Second-order bounds on the valence population of S in HPS

HPS lies in the yz plane, with z pointing from P to S and H on the +y side. It has P–H = 1.46 Å, P–S = 1.95 Å and ∠HPS = 103°. Ĥ is the Coulomb Hamiltonian of 12 electrons (20 more are frozen) in 9 orbitals: 9a′² 10a′² 11a′² 12a′² 3a″² 13a′² of Hartree–Fock (RHF) in cc-pVDZ, and the 3 virtual combinations closest to the STO-3G space. Its rounded integrals define a finite-basis problem, not the continuum one. Energies are in Eh, with totals counted from E(RHF) = −738.831 Eh. The Fock levels are 9a′ −0.998 (62% on S), 10a′ −0.747 (47% on P), 11a′ −0.529 (39% on P), 12a′ −0.448 (51% on P), 3a″ −0.404 (63% on S), 13a′ −0.348 (71% on S), 4a″ 0.071 (63% on P), 14a′ 0.360 (57% on P) and 15a′ 0.389 (52% on P). Percentages are uncertified weights of orbitals on atoms and, below, of vectors in excitations i → a of the RHF determinant (only the largest are listed).

ψ is the lowest of 1316 ¹A′ states (in Cs), and A is the valence population of S, the number of electrons in its atomic orbitals. Operators are projected on these states. Atomic orbitals are the valence STO-3G functions, projected on the active orbitals and Löwdin-orthogonalized. Enclose ⟨A⟩ in ψ with a width quadratic in the error of the trial states φ: the normalized Møller–Plesset wavefunctions through a given order. A sharp floor under the second level may be used. Bounds are rounded outwards. Widths are taken from the printed bounds; other table entries, intermediate steps and diagnostics use unrounded values.

As exceptions, shares of the width and ratios quoted in the text come from the printed numbers. The bound s on the sine of φ's angle to ψ is rounded up.

The one-electron matrix of A has the rounded eigenvalues 0 (×5), 1 (×4). Filling the unrounded ones from either end with 6 pairs gives A₋ = 2 ≤ A ≤ A₊ = 8. The second ¹A′ level (80% 3a″ → 4a″), rounded down, is β = 0.201. A verified Cholesky factorization of Ĥ − β plus a rank-one term proves that only ψ lies below it (this step needs the whole matrix, and is not timed below). Let E and a be the means in φ, r = (Ĥ − E)φ, σ = ‖r‖ and f = (A − a)φ. By Temple and Eckart, the sine of φ's angle to ψ is at most s = σ/√(σ² + (β − E)²).

For x ⊥ φ, subtracting [Ĥ, |x⟩⟨φ| − |φ⟩⟨x|] from A leaves ⟨A⟩ unchanged since ψ is an eigenstate (the hypervirial theorem). In φ, the mean becomes a′ = a − 2⟨r, x⟩ and the spread ρ = ‖f − Kx‖, where K is Ĥ − E projected off φ. Splitting ψ along and across φ then puts ⟨A⟩ between a′ ∓ 2sρ + s²(A∓ − a′ ∓ 2σ‖x‖), and solving Kx ≈ f removes the term linear in s.

Order 4 has E = −0.0716 and σ = 0.01111, so s = 0.01111/√(0.01111² + 0.2726²) ≈ 0.0408. It has a = 6.2415, ‖f‖ = 0.7951 and ⟨r, f⟩ = −0.000266. On f, K has mean 0.69857 and root mean square 0.74890, so the best multiple is x = (0.69857/0.74890²) f = 1.25 f, with ρ = 0.7951×√(1 − (0.69857/0.74890)²) ≈ 0.287. With x minimizing ρ among m vectors f, Kf, …:
m | ms | ρ | ‖x‖ | a′ | 2sρ | lower | upper
0 | – | 0.795 | 0 | 6.2415 | 0.0648 | 6.16 | 6.31
1 | 9 | 0.287 | 0.990 | 6.2422 | 0.0233 | 6.211 | 6.269
2 | 31 | 0.188 | 1.19 | 6.2415 | 0.0153 | 6.219 | 6.260
4 | 55 | 0.101 | 1.37 | 6.2413 | 0.00823 | 6.225 | 6.253
8 | 80 | 0.0126 | 1.54 | 6.2404 | 0.00102 | 6.232 | 6.245
16 | 110 | 0.000190 | 1.54 | 6.2403 | 1.55×10⁻⁵ | 6.233 | 6.244

At m = 16 the bounds are 6.2403 − 1.55×10⁻⁵ − 0.00166×(4.240 + 0.034) and 6.2403 + 1.55×10⁻⁵ + 0.00166×(1.760 + 0.034). The two terms in ρ are then 0.28% of the width, against 86% at m = 0. The last x is 74% 3a″ → 4a″, and its largest contributions to a′ − a are −0.00071 (3a″² → 4a″²), 0.00034 (12a′ → 14a′) and 0.00032 (12a′ → 15a′).

Diagonalization gives 6.24032, from which these errors are counted. Each row uses the first m within 15% of its best width (before clipping to A's range), and the last column divides its width by 0.0552, the distance from RHF's 6.2955 to the uncertified true 6.2403 (A₋ or A₊ marks a bound no better than that):
φ | dimension | σ | s | error of a | of the last a′ | width at m = 0 | m used | lower | upper | relative width
RHF | 1 | 0.287 | 0.820 | 0.055 | −0.029 | 6.0 | 1 | 2.1 | A₊ | 110
order 1 | 106 | 0.102 | 0.359 | 0.043 | −0.0038 | 2.1 | 8 | 5.63 | 6.53 | 16
order 2 | 891 | 0.0433 | 0.158 | 0.0050 | −9.2×10⁻⁵ | 0.67 | 8 | 6.12 | 6.30 | 3.3
order 3 | 1316 | 0.0211 | 0.0774 | 0.0042 | −1.7×10⁻⁶ | 0.29 | 8 | 6.212 | 6.254 | 0.76
order 4 | 1316 | 0.0111 | 0.0408 | 0.0012 | 1.3×10⁻⁵ | 0.15 | 16 | 6.233 | 6.244 | 0.20
order 6 | 1316 | 0.00380 | 0.0140 | 0.00031 | 2.9×10⁻⁶ | 0.047 | 16 | 6.2394 | 6.2407 | 0.024
order 8 | 1316 | 0.00154 | 0.00564 | 3.9×10⁻⁵ | 5.4×10⁻⁷ | 0.019 | 16 | 6.24017 | 6.24038 | 0.0038

From order 1 to order 8, s falls 64-fold, the plain width 110-fold and the corrected one 4300-fold. The RHF value, 6.295498, is first excluded by order 3, and order 8 proves that correlation in this space lowers ⟨A⟩ by 0.05511 to 0.05533. The net charge on S, 6 − ⟨A⟩, lies in [−0.24038, −0.24017]. Of the uncertified shift, −0.0552, changes of occupation (chiefly 11a′ −0.021, 3a″ −0.074, 4a″ +0.084, 14a′ +0.031 and 15a′ +0.030) supply −0.0346. The other −0.0206 is off-diagonal, A_pq times the density matrix, with its largest terms from 3a″–4a″ (2×0.483×(−0.0492) ≈ −0.048) and 12a′–14a′ (2×0.245×0.0210 ≈ 0.010).

Changing P–S from 1.95 Å, with new orbitals, order 8 gives:
P–S | RHF | range | s | m | ρ | a′ | lower | upper
1.70 Å | 6.261 | [2, 8] | 0.00093 | 16 | 7.7×10⁻⁵ | 6.2213745 | 6.2213707 | 6.2213762
2.30 Å | 6.318 | [2, 8] | 0.061 | 16 | 0.00056 | 6.235 | 6.219 | 6.243
2.60 Å | 6.354 | [2, 8] | 0.28 | 8 | 0.040 | 6.22 | 5.88 | 6.39
3.10 Å | 6.223 | [2, 8] | 0.81 | 1 | 0.17 | 6.2 | 3.1 | 7.8